Weighted clusters for the spin-1 Heisenberg model on a four-coordinated tetragonal net, J = (0.4, 0.6, 1)

Spins 1 sit on an infinite four-coordinated tetragonal net. Its 3D cell has eight sites (A1 to A8), and A4(0,0,−1) is A4 shifted by (0,0,−1) cells. Each cell's 16 bonds form three symmetry classes:
class 1, J₁ = 0.4: A1–A5, A2–A8, A3–A4(0,0,−1), A6–A7 (making dimers)
class 2, J₂ = 0.6: A1–A5(0,0,−1), A2–A8(0,0,1), A3–A4, A6–A7(0,0,−1) (making dimers)
class 3, J₃ = 1: A1–A2, A1–A3, A2–A6, A3–A6, A4–A5(−1,0,1), A4–A7(0,−1,0), A5–A8(0,−1,0), A7–A8(−1,0,1) (making squares)
H = Σ J Sᵢ·Sⱼ counts each bond once, with ħ = 1. Bound the ground-state energy per site, e.

Bounds are rounded outwards (lower ones down, upper ones up). Unless stated otherwise, gaps and percentages come from the printed numbers.

Let c₁, c₂, c₃ be the means of ⟨S·S⟩ over each class. Then e = 0.2 c₁ + 0.3 c₂ + c₃. Adding angular momenta shows c₁ + 2c₃ ≥ −4 on a three-arm star (A1, A2, A3, A5) and c₂ + 2c₃ ≥ −4 on a three-arm star (A1, A2, A3, A5(0,0,−1)). Multiplying by 0.2 and 0.3 and summing gives e ≥ −2.0000.

Any state bounds e from above. These repeat a unit along the given cell vectors, perhaps with commuting or disjoint gates on top, so that interval arithmetic can evaluate them on the infinite lattice.
optimized unit | repeated by | e ≤
eight unentangled spins | (1,0,0) (0,1,0) (0,0,1) | −1.5 + 10⁻⁶
eight spins with 16 commuting gates exp(−iθSᶻSᶻ), one a bond, in local axes | (1,0,0) (0,1,0) (0,0,1) | −1.7271
one 8-site cluster | (1,0,0) (0,1,0) (0,0,1) | −1.7275
two 8-site clusters joined by four 3-site and two 2-site gates | (1,0,0) (0,1,0) (0,0,2) | −1.7581

For Anderson's cluster bound, spread one cell's total couplings, 1.6 for c₁, 2.4 for c₂ and 8 for c₃, over the matching terms in a cluster, to make an operator W. Averaged over its symmetry copies, ⟨W⟩ = 8e in the ground state, so e ≥ λ/8 for its lowest eigenvalue λ. The weights can be tuned, and other terms added with weights that cancel over equivalent places, since neither changes that average. These are five of 34 clusters tried with tuned weights, each the best trade-off of bound and simplicity in its size range, except IV, picked as a weaker contrast:
I, A1 with its four neighbours and one further site: A1, A5, A5(0,0,−1), A2, A3, A6
II, A1 with its four neighbours and two further sites: A1, A5, A5(0,0,−1), A2, A3, A6, A7
III, A1 with its four neighbours and three further sites: A1, A5, A5(0,0,−1), A2, A3, A6, A4, A8(0,0,1)
IV, a class-2 bond with its six neighbours: A1, A5(0,0,−1), A5, A1(0,0,−1), A2, A3, A8(0,−1,−1), A4(1,0,−2)
V, a class-3 square with six of its eight neighbours: A1, A2, A6, A3, A5, A7, A8, A4(0,0,−1), A7(0,0,−1), A5(0,0,−1)

The table has certified lower bounds on e, with the number of free weights in brackets. The gap is from a row's best bound to the best trial state's energy, relative to that energy's magnitude, 1.7581.
cluster | sites | bonds by class | equal weights | tuned weights | added pair terms | added four-site terms | gap | seconds
I | 6 | 1+1+4 | −1.9599 | −1.9067 (1) | −1.9065 (4) | none free | 8.4% | 0.2
II | 7 | 2+1+4 | −1.9368 | −1.9023 (2) | −1.8920 (10) | −1.8920 (20) | 7.6% | 0.6
III | 8 | 1+3+4 | −1.9439 | −1.9049 (2) | −1.9044 (12) | −1.9044 (33) | 8.3% | 1
IV | 8 | 2+1+4 | −1.9127 | none free | none free | none free | 8.8% | 0.1
V | 10 | 4+2+4 | −1.8920 | −1.8806 (1) | −1.8666 (12) | not run | 6.2% | 12
On V, tuned weights close 8.5% of the gap from −1.8920 and added pair terms 10%. The 7 sites of II beat the 8 of IV by 0.0207.

Number the sites of V from 1 to 10. Each row's terms share its weight evenly.
for | terms | equal weight | mean in a ground state of that W | tuned weight
c₁ | 1–5, 3–6 | 0.8 | −0.869 | 1.5
c₁ | 2–7, 4–8 | 0.8 | −1.132 | 0.1
c₂ | 1–10, 3–9 | 2.4 | −1.226 | 2.4
c₃ | 1–2, 1–4, 2–3, 3–4 | 8 | −1.324 | 8
Equal weights let c₁ be −1.132 on 2–7 but −0.869 on the equivalent 1–5. Tuning gives these two terms the weights 0.050 and 0.75, and both means become −1.001 in a mixture of the tuned W's lowest states. For total Sᶻ = 0, 1, 2, 3, 4, W's lowest levels are −15.0442, −15.0442, −15.0442, −15.0153, −14.9764, and no other sector goes below the least of them. With these rounded weights, interval Cholesky factorization proves W ≥ −15.0443, so e ≥ −1.8806.

That optimum still tells apart operators that the lattice makes equivalent. Added terms equalize the sets (a) and (b) in turn, each the best of up to four tried, using three of the eleven further free weights.
set | added terms | mean just before its turn | weight
(a) | S·S on 1–3 | 0.930 | −2.3
(a) | S·S on 2–4 | 1.000 | 2.3
(b) | S·S on 5–6 | 0.992 | 0.3
(b) | S·S on 7–8 | 0.900 | 0
(b) | S·S on 9–10 | 0.980 | −0.3
The four earlier weights are now 1.6, 0, 2.4, 8. With this rounding, W ≥ −14.9402, so e ≥ −1.8676, a gain of 0.013. With unrounded weights, the two steps bring 97% and 3% of the gain. The table's −1.8666 comes from a separate certificate, with all twelve free weights tuned to seven decimals.

The best lower bound is the table's entry for V with added pair terms, whose certificate isn't printed. So −1.8666 ≤ e ≤ −1.7581, which is 0.2581 to 0.3666 below the unentangled state's −1.5. Quantum Monte Carlo on 1024 sites at temperature 1/20 gives an uncertified −1.7755 ± 0.0004, 84% of the way from the lower bound to the upper.
uncertified mean | optimum of cluster V | best trial state | difference × coefficient in e
c₁ | −1.0031 | −0.7924 | 0.0421
c₂ | −1.0928 | −1.0108 | 0.0246
c₃ | −1.3381 | −1.2964 | 0.0417
The last column adds up to 0.1084, which differs from cluster V's gap of 0.1085 owing to rounding.

Retuning cluster II, without added terms, at other values of J₂ gives these bounds, beside its uncertified means:
J₂ | e ≥ | c₁ | c₂ | c₃
0 | −1.6104 | −0.95 | 0.17 | −1.42
0.2 | −1.6846 | −1.01 | −0.91 | −1.39
0.4 | −1.7861 | −1.01 | −1.10 | −1.36
0.8 | −2.0279 | −0.98 | −1.29 | −1.31
1 | −2.1603 | −0.96 | −1.35 | −1.29
1.4 | −2.4405 | −0.93 | −1.45 | −1.24
Used as a trial state at another J₂, the original ground state has energy e + (0.5 c₂)(J₂ − 0.6), which can't be below that row's bound. Since e ≤ −1.7581, J₂ = 1.4 gives c₂ ≥ (−2.4405 + 1.7581)/0.4 ≥ −1.706 and J₂ = 0 gives c₂ ≤ (−1.6104 + 1.7581)/(−0.3) ≤ −0.492.